The ground-state spin of Fe₆ as an offset stack of two triangles

All 6 sites are Fe³⁺ (s = 5/2). H = Σ J Sᵢ·Sⱼ over 9 bonds (model values, cm⁻¹):
J = 50 on 1–2, 1–3, 3–4, 4–6, 5–6
J = 40 on 2–3, 4–5
J = 20 on 2–4, 3–5
Without diagonalizing, which total spin from 0 to 15 has the least energy E(S)? M is the total Sᶻ.

Bounds are rounded outwards (lower ones down, upper ones up). Differences and the percentage come from the printed bounds.

Lieb–Mattis fails on the loop 1–2–3–1, with its 3 antiferromagnetic bonds. A best collinear state turns 2, 3, 6 down and frustrates 2–3, 4–5, for an energy −2312.5 + 2×500 = −1312.5 and |M| = 0.

S(A) sums the spins on the sites A, and a ⊗ b → c gives the sizes of two spins and of their sum. In a coupled state Sᵢ acts as gᵢS(A) (projection theorem), with g = 1 at first. Joining A to B adds the energy K times the product S(A)·S(B), where K = Σ J gᵢgⱼ over the bonds between them:
  Align S(1,4) to 5: g = 1/2.
  Align S(3,6) to 5: g = 1/2.
  S(3,6) with S₅, 5 ⊗ 5/2 → 5/2: product (8.75 − 30 − 8.75)/2 = −15, K = 20×(1/2) + 50×(1/2) = 35, energy −525; g scales by (30 − 15)/8.75 = 12/7 and −5/7.
  S₂ with S(3,5,6), 5/2 ⊗ 5/2 → 5: product (30 − 8.75 − 8.75)/2 = 6.25, K = 40×(6/7) = 240/7, energy 1500/7; g scales by 1/2 and 1/2.
  S(1,4) with S(2,3,5,6), 5 ⊗ 5 → 0: product (0 − 30 − 30)/2 = −30, K = 50×(1/2)×(1/2) + 3×50×(3/7)×(1/2) + 20×(1/2)×(1/2) + 40×(−5/14)×(1/2) = 42.5, energy −1275.
So min E ≤ −525 + 1500/7 − 1275 = −11100/7, with S = 0. A matrix-product state certifies E(1) ≤ −1620.3. Any sector with a lower bound above that is out.

Split H − 154M into solvable pieces, whose minima add up to a lower bound. M′ is a piece's own M:
  17 S₁·S₂ − 51M′ is least at 5/2 ⊗ 5/2 → 2: 17×(−5.75) − 51×2 = −199.75; likewise S₅·S₆
  9 S₁·S₃ − 18M′ is least at 5/2 ⊗ 5/2 → 1: 9×(−7.75) − 18×1 = −87.75; likewise S₄·S₆
  5 S₃·S(1,4) is least at 5/2 ⊗ 5 → 5/2: 5×(−15) = −75; likewise S₄·S(3,6)
  3 S₃·S(1,4,5) is least at 5/2 ⊗ 15/2 → 5: 3×(−21.25) = −63.75; likewise S₄·S(2,3,6)
  14 S(1,2,3)² − 70M′ is least at spin 3/2: 14×3.75 − 70×(3/2) = −52.5; likewise S(4,5,6)²
  6 S(2,3,4)² − 18M′ is least at spin 1/2: 6×0.75 − 18×(1/2) = −4.5; likewise S(3,4,5)²
  5 S(1,4)·S(2,3) − 15M′ is least at 5 ⊗ 5 → 2: 5×(−27) − 15×2 = −165; likewise S(3,6)·S(4,5)
Bonds in several pieces get their full J: 28 + 17 + 5 = 50 on 1–2; 28 + 9 + 2×5 + 3 = 50 on 1–3; 28 + 12 = 40 on 2–3; 12 + 5 + 3 = 20 on 2–4; 2×12 + 4×5 + 2×3 = 50 on 3–4 (and bonds equivalent by symmetry). The pieces' fields total 70 + 51 + 18 + 15 = 154 on 1, 2, 5, 6; 70 + 3×18 + 2×15 = 154 on 3, 4. Subtract the squares' s(s+1) terms, 1050. The sum is −2×199.75 − 2×87.75 − 2×75 − 2×63.75 − 2×52.5 − 2×4.5 − 2×165 − 1050 = −2346.5, so at M = S, E(S) ≥ −2346.5 + 154S. That reaches −1620.3 at S ≈ 4.72, and excludes S ≥ 5.

A moment bound minimizes ⟨H⟩ requiring only ⟨O†O⟩ ≥ 0 for spin polynomials O of a given degree (at degree 3, scalars and vectors on connected sites), and that S² acts as S(S+1) in the moments used. Optimality adds two facts about a sector's lowest state: ⟨[H, Sᵢ·Sⱼ×Sₖ]⟩ = 0, and ⟨[O, [H, O]]⟩ ≥ 0 for O = Σ c Sᵢ·Sⱼ. Certified bounds on E(S) (costs are for S = 1), with a dash where one wasn't run:
S | multiplets | degree 1 (9 moments, <0.1 s) ≥ | degree 2 (75, <0.1 s) ≥ | + optimality (75, <0.1 s) ≥ | + degree 3 (309, 0.2 s) ≥ | trial ≤
0 | 111 | −1837.6 | −1621.8 | −1621.4 | −1620.2 | −1619.8
1 | 315 | −1849.9 | −1627.0 | −1625.8 | −1620.7 | −1620.3
2 | 475 | −1823.5 | −1595.7 | −1594.1 | −1587.5 | −1586.8
3 | 575 | −1761.1 | −1526.1 | – | – | –
4 | 609 | −1663.7 | −1420.0 | – | – | –
At S = 0 the degree 3 minimization didn't converge, so that bound holds but may be needlessly low.
The spins not listed are already excluded.

Degree 1 removes none; degree 2 removes S = 2, 3 and 4; optimality removes none; degree 3 removes S = 0. E(1) is enclosed to 0.4 cm⁻¹ (0.025% of 1620.3). So the ground state has S = 1, and not the collinear 0. The lowest level of another spin lies between −1620.2 + 1620.3 = 0.1 and −1619.8 + 1620.7 = 0.9 cm⁻¹ higher.

Uncertified mean ⟨Sᶻᵢ⟩ at M = S = 1 in the last relaxation (trial state in brackets): −0.34 (−0.34) on {1,6}, 1.06 (1.05) on {2,5}, −0.21 (−0.21) on {3,4}. Over all sites they add up to M, apart from rounding.